Sharing the field among bonds: the XYZ model in a field on a graph of five sites and seven bonds

Each site has a spin ½ with Pauli matrices X, Y, Z, and a string is a product of these. Enclose the lowest eigenvalue E₀ of
  (a) H = −3X₁X₂ − Y₁Y₂ − 3X₁X₃ − Y₁Y₃ − 4X₁X₄ + Y₁Y₄ + Z₁Z₄ − 3X₂X₃ − Y₂Y₃ − 4X₂X₄ + Y₂Y₄ + Z₂Z₄ − 4X₃X₄ + Y₃Y₄ + Z₃Z₄ − 2X₄X₅ − 4Z₁ − 4Z₂ − 4Z₃ − 3Z₄ − 3Z₅
  (b) H = −4X₁X₂ − Y₁Y₂ − 4X₁X₃ − Y₁Y₃ − 4X₁X₄ − Y₁Y₄ − 4X₂X₃ − Y₂Y₃ − 4X₂X₄ − Y₂Y₄ − 4X₃X₄ − Y₃Y₄ − 4X₄X₅ − Y₄Y₅ − 6Z₁ − 6Z₂ − 6Z₃ − 8Z₄ − 2Z₅
  (c) H = −2X₁X₂ + Y₁Y₂ + 2Z₁Z₂ − 2X₁X₃ + Y₁Y₃ + 2Z₁Z₃ − 2X₁X₄ + Y₁Y₄ + 2Z₁Z₄ − 2X₂X₃ + Y₂Y₃ + 2Z₂Z₃ − 2X₂X₄ + Y₂Y₄ + 2Z₂Z₄ − 2X₃X₄ + Y₃Y₄ + 2Z₃Z₄ − 2X₄X₅ + Y₄Y₅ + 2Z₄Z₅ − 6Z₁ − 6Z₂ − 6Z₃ − 8Z₄ − 2Z₅
  (d) H = −2X₁X₂ + Y₁Y₂ + 2Z₁Z₂ − 2X₁X₃ + Y₁Y₃ + 2Z₁Z₃ − 3X₁X₄ + Z₁Z₄ − 2X₂X₃ + Y₂Y₃ + 2Z₂Z₃ − 3X₂X₄ + Z₂Z₄ − 3X₃X₄ + Z₃Z₄ − 2X₄X₅ + Y₄Y₅ + 2Z₄Z₅ − 6Z₁ − 6Z₂ − 6Z₃ − 8Z₄ − 2Z₅

Bounds are rounded outwards (lower ones down, upper ones up). Percentages come from the rounded numbers as printed.

(a) Giving each term its own lowest eigenvalue, E₀ ≥ −50. On one bond, ZZ = q = ±1 is conserved, so YY = −qXX and the second Z is q times the first. That leaves two anticommuting strings, so xXX + yYY + zZZ with fields −b and −b′ has the lowest level qz − √((x − qy)² + (b + qb′)²), listed below for q = 1 and then −1. Each site's field may be divided among its bonds so as to raise the total. Split H into the left sides of
  −3X₁X₂ − Y₁Y₂ − (3/2)Z₁ − 2Z₂ ≥ min(−√(2² + (7/2)²), −√(4² + (1/2)²)) = −√65/2
  −3X₁X₃ − Y₁Y₃ − (3/2)Z₁ − (3/2)Z₃ ≥ min(−√(2² + 3²), −√(4² + 0²)) = −4
  −4X₁X₄ + Y₁Y₄ + Z₁Z₄ − Z₁ − (1/2)Z₄ ≥ min(1 − √(5² + (3/2)²), −1 − √(3² + (1/2)²)) = 1 − √109/2
  −3X₂X₃ − Y₂Y₃ − (3/2)Z₂ − 2Z₃ ≥ −√65/2
  −4X₂X₄ + Y₂Y₄ + Z₂Z₄ − (1/2)Z₂ − Z₄ ≥ 1 − √109/2
  −4X₃X₄ + Y₃Y₄ + Z₃Z₄ − (1/2)Z₃ − (3/2)Z₄ ≥ min(1 − √(5² + 2²), −1 − √(3² + 1²)) = 1 − √29
  −2X₄X₅ − 3Z₅ ≥ min(−√(2² + 3²), −√(2² + 3²)) = −√13
So E₀ ≥ −1 − √13 − √29 − √65 − √109 ≥ −28.4933.

For an upper bound, take these blocks side by side (unnormalized, with Z = 1 on ↑):
  3|↑⟩ + 2|↓⟩ on site 1, with ⟨X₁⟩ = 12/13, ⟨Y₁⟩ = 0, ⟨Z₁⟩ = 5/13
  3|↑⟩ + 2|↓⟩ on site 2, with ⟨X₂⟩ = 12/13, ⟨Y₂⟩ = 0, ⟨Z₂⟩ = 5/13
  3|↑⟩ + 2|↓⟩ on site 3, with ⟨X₃⟩ = 12/13, ⟨Y₃⟩ = 0, ⟨Z₃⟩ = 5/13
  6|↑⟩ + 5|↓⟩ on site 4, with ⟨X₄⟩ = 60/61, ⟨Y₄⟩ = 0, ⟨Z₄⟩ = 11/61
  3|↑⟩ + |↓⟩ on site 5, with ⟨X₅⟩ = 3/5, ⟨Z₅⟩ = 4/5
A term's mean is the product of its parts' means in the blocks. This gives ⟨H⟩ = −3·(12/13)·(12/13) − 3·(12/13)·(12/13) − 4·(12/13)·(60/61) + (5/13)·(11/61) − 3·(12/13)·(12/13) − 4·(12/13)·(60/61) + (5/13)·(11/61) − 4·(12/13)·(60/61) + (5/13)·(11/61) − 2·(60/61)·(3/5) − 4·(5/13) − 4·(5/13) − 4·(5/13) − 3·(11/61) − 3·(4/5) ≤ −27.0925.

Hence −28.4933 ≤ E₀ ≤ −27.0925, a gap of 5.2% of the trial energy's depth below the spectrum's mean (at 0). Numerically (uncertified) E₀ ≈ −27.1679, so the lower bound has 95% of the slack.

(b) Term by term, E₀ ≥ −63. Split H into the left sides of
  −4X₁X₂ − Y₁Y₂ − 2Z₁ − 2Z₂ ≥ min(−√(3² + 4²), −√(5² + 0²)) = −5
  −4X₁X₃ − Y₁Y₃ − 2Z₁ − 2Z₃ ≥ −5
  −4X₁X₄ − Y₁Y₄ − 2Z₁ − 2Z₄ ≥ −5
  −4X₂X₃ − Y₂Y₃ − 2Z₂ − 2Z₃ ≥ −5
  −4X₂X₄ − Y₂Y₄ − 2Z₂ − 2Z₄ ≥ −5
  −4X₃X₄ − Y₃Y₄ − 2Z₃ − 2Z₄ ≥ −5
  −4X₄X₅ − Y₄Y₅ − 2Z₄ − 2Z₅ ≥ −5
So E₀ ≥ −35.

Both values of q tie on every bond, as these fields are tuned to make a product state exact. With ⟨Z⟩ = 1/2 and ⟨X⟩ = √3/2 on every site, ⟨H⟩ = −28·(3/4) − 28·(1/2) = −35. The bounds meet, so E₀ = −35.

(c) Term by term, E₀ ≥ −63. Split H into the left sides of
  −2X₁X₂ + Y₁Y₂ + 2Z₁Z₂ − 2Z₁ − 2Z₂ ≥ min(2 − √(3² + 4²), −2 − √(1² + 0²)) = −3
  −2X₁X₃ + Y₁Y₃ + 2Z₁Z₃ − 2Z₁ − 2Z₃ ≥ −3
  −2X₁X₄ + Y₁Y₄ + 2Z₁Z₄ − 2Z₁ − 2Z₄ ≥ −3
  −2X₂X₃ + Y₂Y₃ + 2Z₂Z₃ − 2Z₂ − 2Z₃ ≥ −3
  −2X₂X₄ + Y₂Y₄ + 2Z₂Z₄ − 2Z₂ − 2Z₄ ≥ −3
  −2X₃X₄ + Y₃Y₄ + 2Z₃Z₄ − 2Z₃ − 2Z₄ ≥ −3
  −2X₄X₅ + Y₄Y₅ + 2Z₄Z₅ − 2Z₄ − 2Z₅ ≥ −3
So E₀ ≥ −21.

With ⟨Z⟩ = 1/2 and ⟨X⟩ = √3/2 on every site, ⟨H⟩ = −14·(3/4) + 14·(1/4) − 28·(1/2) = −21. The bounds meet, so E₀ = −21.

(d) Term by term, E₀ ≥ −60. Split H into the left sides of
  −2X₁X₂ + Y₁Y₂ + 2Z₁Z₂ − 2Z₁ − 2Z₂ ≥ −3
  −2X₁X₃ + Y₁Y₃ + 2Z₁Z₃ − 2Z₁ − 2Z₃ ≥ −3
  −3X₁X₄ + Z₁Z₄ − 2Z₁ − 2Z₄ ≥ min(1 − √(3² + 4²), −1 − √(3² + 0²)) = −4
  −2X₂X₃ + Y₂Y₃ + 2Z₂Z₃ − 2Z₂ − 2Z₃ ≥ −3
  −3X₂X₄ + Z₂Z₄ − 2Z₂ − 2Z₄ ≥ −4
  −3X₃X₄ + Z₃Z₄ − 2Z₃ − 2Z₄ ≥ −4
  −2X₄X₅ + Y₄Y₅ + 2Z₄Z₅ − 2Z₄ − 2Z₅ ≥ −3
So E₀ ≥ −24.

With ⟨Z⟩ = 1/2 and ⟨X⟩ = √3/2 on every site, ⟨H⟩ = −17·(3/4) + 11·(1/4) − 28·(1/2) = −24. The bounds meet, so E₀ = −24.